Casimir inequalities for the spin-½ Heisenberg chain of linear tetramers

Each cell n ∈ ℤ has spins aₙ, bₙ, cₙ and dₙ of length ½ (ħ = 1), and

H = Σₙ [4 (aₙ·bₙ + cₙ·dₙ) − 2 bₙ·cₙ + 3 dₙ·aₙ₊₁].

Bound the ground-state energy per cell, e, in exact rationals by adding angular momenta.

Bounds and percentage ranges are rounded outwards (lower ends down, upper ends up). The gap and percentages come from the printed bounds.

Averaged over n, let x = ⟨aₙ·bₙ + cₙ·dₙ⟩/2, y = ⟨bₙ·cₙ⟩ and z = ⟨dₙ·aₙ₊₁⟩, so that e = 8x − 2y + 3z. A block here is two groups of spins, with one coupling inside each and one between them. The pairs in a group of total length A add up to [A(A + 1) − Σs(s + 1)]/2, and groups of lengths A ≥ B have a scalar product in [−B(A + 1), AB]. A block's lowest level, averaged over its images under the lattice's symmetries, is a linear inequality on the means, and a linear program combines these.

Single bonds give x ≥ −3/4, y ≤ 1/4 and z ≥ −3/4, so e ≥ −6 − 1/2 − 9/4 = −35/4 = −8.75.

Blocks of three spins:
- d₁·(c₁ + a₂) ≥ −½×(1 + 1), so x + z ≥ −1 (the last optimum had −3/2).
Then e = 5x + 3(x + z) − 2y ≥ −15/4 − 3 − 1/2 = −29/4 = −7.25. An optimal point is x = −3/4, y = 1/4, z = −1/4. Such blocks of four, five or six gain nothing in x, y and z alone.

All two-group blocks of up to six among seven consecutive spins (ordered a₁, b₁, c₁, d₁, a₂, …), with 15 unknowns, stay at −29/4.

From above, take products of blocks in which two groups at full length are coupled to their least total spin. The projection theorem gives the moments, and a bond between blocks has their product. Periods of 1 and 2 cells were searched.
- Single spins, repeated every two cells: point a₁, d₁, b₂, c₂ up and b₁, c₁, a₂, d₂ down. Then x = −1/4, y = 1/4 and z = −1/4, so e ≤ −13/4 = −3.25.
- Pairs, repeated every cell: couple a₁ with b₁ to a singlet, so that ⟨a₁·b₁⟩ = −3/4; likewise c₁ with d₁. Then x = −3/4, y = 0 and z = 0, so e ≤ −6.
- Up to five spins: nothing lower was found.

Numerically, locally translation-invariant density matrices on 11 spins certify e ≥ −6.33906 (1 s for the best cluster tried), and a matrix-product state of bond dimension 32 certifies e ≤ −6.33879 (0.5 s). The gap between the rational bounds −29/4 and −6 is 1.25, about 20% of |e| ≈ 6.33879. By the numerical bounds, the rational lower bound's own error is 72 to 73% of that gap.

The matrix-product state has x = −0.703, y = 0.083 and z = −0.183 (uncertified). Its excess over −29/4 is the sum of each inequality's slack times its multiplier:

inequality | slack | multiplier | product
x ≥ −3/4 | 0.047 | 5 | 0.235
x + z ≥ −1 | 0.114 | 3 | 0.342
y ≤ 1/4 | 0.167 | 2 | 0.334

These products, from the rounded means, add up to 0.911.

With coupling J on the z bonds, e = 8x − 2y + Jz. The inequalities above give:

J | optimal x, y, z | e ≥
0 to 8 | −3/4, 1/4, −1/4 | −13/2 − (1/4)J
8 to 16 | −1/4, 1/4, −3/4 | −5/2 − (3/4)J